Casimir bounds for Cu₈ as a cube

All 8 sites are Cu²⁺ (s = 1/2). H = Σ J Sᵢ·Sⱼ over 12 bonds (model values, cm⁻¹):
J = 100 on 1–2, 1–4, 1–6, 2–3, 2–7, 3–4, 3–8, 4–5, 5–6, 5–8, 6–7, 7–8
Bound E₀, the lowest of its 256 energies, by splitting H into solvable pieces.

Bounds are rounded outwards (lower ones down, upper ones up). Gaps, the slack and its shares come from the printed numbers.

If H is a sum of pieces, E₀ is at least the sum of their lowest eigenvalues. S(A) sums the spins on the sites A, so S(A)² = Σ s(s+1) + 2Σ Sᵢ·Sⱼ. Two such spins of sizes a and b, coupled to c (written a ⊗ b → c), have S(A)·S(B) = [c(c+1) − a(a+1) − b(b+1)]/2. Images are under the 48 symmetries generated by (1 2)(3 4)(5 8)(6 7), (1 2)(3 6)(4 7)(5 8) and (1 4 3 2)(5 8 7 6).

Minimizing each bond, E₀ ≥ −12×100×(1/2)×(1/2 + 1) = −900. That would need S₁·S(2,4,6) = −3×0.75 = −2.25, below its minimum −1.25.

A star is a site with some of its neighbours. A linear program shares the couplings among stars:
  50 S₁·S(2,4,6) ≥ −50×(1/2)×(3/2 + 1) = −62.5 [8 images]
Pairs in several pieces get their full J: 2×50 = 100 on 1–2 (and pairs equivalent by symmetry). So E₀ ≥ −8×62.5 = −500. Bicliques such as S(1,3)·S(2,4) gain nothing.

Any state's mean energy bounds E₀ from above. A collinear state with 2, 4, 6, 8 down satisfies every bond and gives −12×25 = −300. In a coupled state Sᵢ acts as gᵢS(A) (projection theorem), with g = 1 at first. Joining A to B adds the energy K times the product S(A)·S(B), where K = Σ J gᵢgⱼ over the bonds between them:
  Align S(2,4,6) to 3/2: g = 1/3.
  Align S(3,5,7) to 3/2: g = 1/3.
  S₁ with S(2,4,6), 1/2 ⊗ 3/2 → 1: product (2 − 0.75 − 3.75)/2 = −1.25, K = 3×100×(1/3) = 100, energy −125; g scales by (0.75 − 1.25)/2 = −1/4 and 5/4.
  S(1,2,4,6) with S₈, 1 ⊗ 1/2 → 3/2: product (3.75 − 2 − 0.75)/2 = 0.5, K = 0, energy 0; g scales by (2 + 0.5)/3.75 = 2/3 and 1/3.
  S(1,2,4,6,8) with S(3,5,7), 3/2 ⊗ 3/2 → 0: product (0 − 3.75 − 3.75)/2 = −3.75, K = 6×100×(5/18)×(1/3) + 3×100×(1/3)×(1/3) = 800/9, energy −1000/3.
So E₀ ≤ −125 − 1000/3 = −1375/3, with S = 0.

method | certified E₀ | relative gap to −482.00
12 bonds | ≥ −900.00 | 87%
+ 32 stars | ≥ −500.00 | 3.7%
+ 6 bicliques | ≥ −500.00 | 3.7%
+ mixtures of S(A)², S(B)², S(A)·S(B) (<0.1 s) | ≥ −500.00 | 3.7%
SDP, ⟨O†O⟩ ≥ 0 for O linear in the spins (3 moments, <0.1 s) | ≥ −900.01 | 87%
SDP, O quadratic (15 moments, <0.1 s) | ≥ −483.82 | 0.38%
collinear | ≤ −300.00 | 38%
coupled | ≤ −458.33 | 4.9%
diagonalization (blocks ≤ 28, <0.1 s) | −482.01 to −482.00 | 0

Uncertified ⟨Sᵢ·Sⱼ⟩, averaged over images, in the ground state (coupled state in brackets): −0.402 (−0.382) on 1–2. The last split's slack, −482 + 500 = 18, divides among its pieces by how far their means in that state (from unrounded correlations) exceed their minima:
piece | mean | minimum | share with images
50 S₁·S(2,4,6) | −60.25 | −62.5 | 100%

Diagonalization finds S = 0 for the ground state. It puts other total spins, led by 1, above −400.01, so at least 81.99 cm⁻¹ higher.